Building Bazley's bound for ¹Σ⁺ and ³Σ⁺ in LiH₂³⁺ (line with spacings R and 5R/4, R = 1.25 bohr)

Two electrons move in the continuum around fixed nuclei: H(1), Li and H(2) lie on a line in that order, with spacings R and 5R/4, where R = 1.25. In atomic units Ĥ = h₁ + h₂ + 1/r₁₂, with h = −∇²/2 − 1/r_H(1) − 3/r_Li − 1/r_H(2). Energies omit the nuclear repulsion, 3/1.25 + 3/1.5625 + 1/2.8125 ≈ 4.676. The point group is C∞v, of whose rotations about the z axis only multiples of 45° are used to sort the states. In each of the sectors ¹Σ⁺ (totally symmetric) and ³Σ⁺, the levels are E₀ ≤ E₁ ≤ …, with each multiplet counted once. Which configurations carry the lower bound on E₀?

Bounds are rounded outwards (lower ones down, upper ones up). Gaps and percentages come from the printed numbers.

The states of h below −0.63 are counted by the eigenvalues above 1 of its Birman–Schwinger kernel. Expanding that in 1950 Sturmians, with a bound on the rest, shows that eigenvalue number 31 is at most 0.939, so there are only 30: 10×σ + 6×π + 3×δ + φ. Gaussian orbitals |i⟩ approximate those, and 5×σ + 3×π + δ more, marked °, allow for correlation. Bounds on their residuals prove h ≥ Σ eᵢ|i⟩⟨i| − 0.63(1 − P), where P projects on all 43. These are the main ones used below, with their radius about the centre of charge, their mean inverse distance from each kind of centre (which shows where they sit) and their e:

orbital | √⟨r²⟩ | ⟨1/r_H(1)⟩ | ⟨1/r_Li⟩ | ⟨1/r_H(2)⟩ | e
1σ | 0.583 | 0.81 | 3.00 | 0.64 | −5.946
2σ | 1.46 | 1.08 | 0.88 | 0.79 | −2.787
3σ | 1.73 | 0.76 | 0.93 | 0.87 | −2.417
4σ | 2.1 | 0.58 | 0.59 | 0.65 | −1.558
5σ | 3.0 | 0.47 | 0.49 | 0.44 | −1.269
6σ | 3.5 | 0.39 | 0.47 | 0.36 | −1.140
9σ | 5.3 | 0.27 | 0.28 | 0.26 | −0.725
10σ | 5.9 | 0.24 | 0.28 | 0.22 | −0.670
13σ° | 2.6 | 1.03 | 0.96 | 0.63 | −0.062
14σ° | 2.6 | 0.76 | 1.80 | 0.64 | 0.063
15σ° | 1.2 | 1.35 | 2.46 | 0.85 | 2.092

Without repulsion a configuration has its bare energy, the sum of its e. A state with an electron outside P is only known to lie above −5.946 − 0.63 = −6.576, a ceiling on every bound from these orbitals. Bazley's projection restores part of the repulsion: by Cauchy–Schwarz, 1/r₁₂ is at least the operator that is (Q r₁₂ Q)⁻¹ on a set Q of configurations and 0 elsewhere, so that replacement lowers every level. A bound is set either by an eigenvalue of the matrix inside Q or by something left outside. Q starts from the lowest configuration. Each later step adds the lowest one outside if that holds the bound down, and otherwise the one that gains most at that step. The first few give a certificate: with their bare energies D on a diagonal and a rounded matrix M ≥ Q r₁₂ Q, completing squares in D + M⁻¹ − x leaves as many negative ones as there are eigenvalues below x. That is done with the exact M⁻¹ and shown rounded, without terms under 0.0005, and rounding M and x can leave it a little below the table's row for the same configurations. The conclusions use each table's last row, and not these short certificates.

¹Σ⁺ has 15·16/2 (σ⊗σ) + 9·10/2 (π⊗π) + 4·5/2 (δ⊗δ) + 1·2/2 (φ⊗φ) = 176 configurations. From above, 256 correlated Gaussians give −10.1717, which leaves 1.7203 to recover from bare (1σ)².

added to Q | its bare energy | bound set by | E₀ ≥ | recovered
(1σ)² | −5.946 − 5.946 = −11.892 | Q's matrix | −10.523 | 79.6%
1σ 3σ | −5.946 − 2.417 = −8.363 | Q's matrix | −10.474 | 82.4%
1σ 14σ° | −5.946 + 0.063 = −5.883 | Q's matrix | −10.456 | 83.5%
1σ 6σ | −5.946 − 1.140 = −7.086 | Q's matrix | −10.439 | 84.5%
1σ 15σ° | −5.946 + 2.092 = −3.854 | Q's matrix | −10.419 | 85.6%
1σ 10σ | −5.946 − 0.670 = −6.616 | Q's matrix | −10.397 | 86.9%
1σ 4σ | −5.946 − 1.558 = −7.504 | Q's matrix | −10.390 | 87.3%
all 176 |  | Q's matrix | −10.296 | 92.8%

For the first three, with x = −10.458:

rows of M | rows of M⁻¹, to four decimals | diagonal of D + M⁻¹ − x
0.731  −0.233  −0.116 | 1.4535  0.2140  0.1089 | 0.0195
−0.233  1.690  −0.211 | 0.2140  0.6313  0.0805 | 2.7263
−0.116  −0.211  1.963 | 0.1089  0.0805  0.5245 | 5.0995

The quadratic form is about 5.100(v₃ + 0.021v₁ + 0.016v₂)² + 2.725(v₂ + 0.078v₁)² + 0.0006v₁². Outside Q nothing is below 1σ 2σ at −8.733, so E₀ ≥ −10.458, against the table's −10.456.

³Σ⁺ has 15·14/2 (σ⊗σ) + 9·8/2 (π⊗π) + 4·3/2 (δ⊗δ) = 147 configurations. From above, 256 correlated Gaussians give −7.9969, which leaves 0.7361 to recover from bare 1σ 2σ.

added to Q | its bare energy | bound set by | E₀ ≥ | recovered
1σ 2σ | −5.946 − 2.787 = −8.733 | 1σ 3σ | −8.363 | 50.3%
1σ 3σ | −5.946 − 2.417 = −8.363 | Q's matrix | −8.074 | 89.5%
1σ 5σ | −5.946 − 1.269 = −7.215 | Q's matrix | −8.060 | 91.4%
2σ 3σ | −2.787 − 2.417 = −5.204 | Q's matrix | −8.049 | 92.9%
1σ 13σ° | −5.946 − 0.062 = −6.008 | Q's matrix | −8.045 | 93.5%
1σ 9σ | −5.946 − 0.725 = −6.671 | Q's matrix | −8.039 | 94.3%
3σ 5σ | −2.417 − 1.269 = −3.686 | Q's matrix | −8.036 | 94.7%
all 147 |  | Q's matrix | −8.007 | 98.6%

For the first three, with x = −8.061:

rows of M | rows of M⁻¹, to four decimals | diagonal of D + M⁻¹ − x
1.516  −0.047  −0.360 | 0.6804  0.0147  0.0856 | 0.0084
−0.047  1.732  0.076 | 0.0147  0.5784  −0.0136 | 0.2764
−0.360  0.076  2.849 | 0.0856  −0.0136  0.3622 | 1.2082

The quadratic form is about 1.208(v₃ + 0.071v₁ − 0.011v₂)² + 0.276(v₂ + 0.057v₁)² + 0.0015v₁². Outside Q nothing is below 1σ 4σ at −7.504, so E₀ ≥ −8.061, against the table's −8.060.

Taking out of the full Q every configuration with an orbital of one symmetry lowers the bounds by:

orbitals | ¹Σ⁺ | ³Σ⁺
σ | 1.596 (to bare (1σ)²) | 0.726 (to bare 1σ 2σ)
π | 0.043 | 0.007
δ | 0.001 | under 0.001
φ | under 0.001 | unused

The full bounds took 49 s. In the vector that attains each (uncertified), the slack comes from the projected repulsion and from replacing h by e. Those two parts reach from the unrounded bound up to that vector's own true energy, and so need not add up to the gap to the Gaussians' upper bound. That gap is also given relative to the ionization energy (the ion's ground energy, from a separate trial function, less this level's upper bound: −5.945 + 10.171 = 4.226 for ¹Σ⁺, −5.945 + 7.996 = 2.051 for ³Σ⁺).

sector | leading weights | true − projected repulsion | ⟨h₁ + h₂⟩ − bare | gap
¹Σ⁺ | (1σ)² 0.979, 1σ 3σ 0.013, 1σ 14σ° 0.0017 | 1.6360 − 1.5066 = 0.1294 | 0.0106 | 0.1243 (2.9%)
³Σ⁺ | 1σ 2σ 0.977, 1σ 5σ 0.011, 1σ 3σ 0.0055 | 0.6997 − 0.6926 = 0.0071 | 0.0051 | 0.0101 (0.49%)